Bounds on the charge gap of a seven-site cluster with 10 bonds in the Hubbard model

The seven sites have one orbital each, and the 10 bonds are 1–2–3–4–5, 6–7, 1–4, 2–5, 2–6, 2–7 and 4–6. The Hamiltonian is H = −t Σ hᵢⱼ + U Σ nᵢ↑nᵢ↓, where hᵢⱼ = Σσ (c†ᵢσ cⱼσ + h.c.) hops along a bond. Here t = 1 and U = 2, so energies are in units of t.

E(N) is the lowest energy of this finite lattice model with N electrons and any spin. We bound Δ = E(8) + E(6) − 2E(7).

Bounds are rounded outwards (lower ones down, upper ones up). Differences and percentages come from the printed numbers.

The one-electron levels are −3.099, −0.944, 0 (three times), 1.205 and 2.838, so seven free electrons leave an open shell, with three in the three orbitals at 0.

energy | N = 6 | N = 7 | N = 8 | second difference
free electrons | −8.086 | −8.086 | −8.086 | 0.000
least interaction energy | 0 | 0 | 2 | 2
best determinant found (upper bounds) | −6.242 | −5.517 | −4.198 | 0.594
Lanczos vector (upper bounds) | −6.466 | −5.743 | −4.446 | 0.574

The Lanczos vectors have spins 1, 3/2 and 1. To prove Δ > 0, lower bounds on E(6) and E(8) must add up to more than 2×(−5.743) = −11.486. For each N we minimize ⟨H⟩ over moments for which ⟨A†B⟩ is a positive semidefinite matrix and ⟨A†(Σnᵢ − N)⟩ = 0, averaging over the six permutations of the sites that preserve H, and verify the dual solution in interval arithmetic. For N = 7 every multiplet has a member with total Sᶻ = ½, so that is fixed too. Rung 0 draws A and B from 1, cᵢσ, nᵢ, nᵢ↑nᵢ↓, cᵢ↑cᵢ↓ and the spins Sᵢ, and each later rung adds a family, all together with adjoints, spin-rotated images and i ↔ j.

rung | added | most moments | seconds | E(6) ≥ | E(7) ≥ | E(8) ≥ | Δ ≥ | Δ ≤
0 | – | 155 | 0.2 | −8.086 | −8.059 | −6.083 | −2.683 | 5.206
1 | nᵢ↓cᵢ↑ on the 7 sites | 219 | 0.1 | −7.090 | −6.351 | −5.004 | −0.608 | 1.790
2 | Sᶻᵢcⱼ↑ + S⁻ᵢcⱼ↓ on the 10 bonds | 518 | 0.4 | −6.686 | −5.966 | −4.612 | 0.188 | 1.020
3 | Sᶻᵢcₖ↑ + S⁻ᵢcₖ↓ on the 11 pairs i, k two bonds apart | 914 | 1.2 | −6.546 | −5.837 | −4.499 | 0.441 | 0.762
4 | nᵢcⱼ↑ on the 10 bonds | 1379 | 4.0 | −6.532 | −5.826 | −4.487 | 0.467 | 0.740
5 | c†ⱼ↓cᵢ↑cᵢ↓ on the 10 bonds | 1954 | 7.0 | −6.517 | −5.803 | −4.474 | 0.495 | 0.694
6 | c†c and cc on all 21 pairs (the D, Q and G conditions) | 2168 | 9.2 | −6.495 | −5.773 | −4.460 | 0.531 | 0.634

Rung 2 is the first to prove Δ > 0. By the last, seven electrons are favoured over both 6 and 8 for every chemical potential between −5.743 + 6.495 = 0.752 and −4.460 + 5.743 = 1.283. The last brackets on the three energies are 0.029, 0.030 and 0.014 wide, which makes that on Δ 0.103 wide, or 18% of the trial states' |Δ|.

Rung 6 gives these bounds when it is told less about the sector.

rung 6 with | E(6) ≥ | E(7) ≥ | E(8) ≥ | Δ ≥ | Δ ≤
no condition on Sᶻ | −6.495 | −5.783 | −4.460 | 0.531 | 0.654
only ⟨Σnᵢ⟩ = N | −6.496 | −5.784 | −4.461 | 0.529 | 0.656

These are some of the last rung's uncertified moments, with the symmetry-averaged trial states' in brackets.

moment | N = 6 | N = 7 | N = 8
⟨n₁⟩ | 0.953 (0.985) | 1.026 (1.027) | 1.079 (1.075)
⟨n₂⟩ | 0.705 (0.666) | 0.954 (0.941) | 1.196 (1.201)
⟨n₄⟩ | 0.868 (0.859) | 1.054 (1.073) | 1.319 (1.323)
⟨n₆⟩ | 0.722 (0.682) | 0.954 (0.945) | 1.187 (1.190)
⟨n₇⟩ | 0.846 (0.837) | 0.959 (0.961) | 1.062 (1.059)
Σ⟨nᵢ↑nᵢ↓⟩ | 0.598 (0.631) | 0.960 (1.014) | 1.645 (1.666)

Around other electron numbers, rung 6 gives:

N | E(N) ≥ | E(N) ≤ | Δ ≥ | trial Δ | Δ ≤
3 | −6.660 | −6.659 | – | – | –
4 | −7.058 | −7.055 | 0.611 | 0.618 | 0.624
5 | −6.839 | −6.833 | 0.113 | 0.145 | 0.157
6 | −6.495 | −6.466 | 0.320 | 0.356 | 0.414
7 | −5.773 | −5.743 | 0.531 | 0.574 | 0.634
8 | −4.460 | −4.446 | 0.396 | 0.432 | 0.460
9 | −2.723 | −2.717 | 0.048 | 0.064 | 0.076
10 | −0.926 | −0.924 | 0.666 | 0.673 | 0.677
11 | 1.541 | 1.542 | – | – | –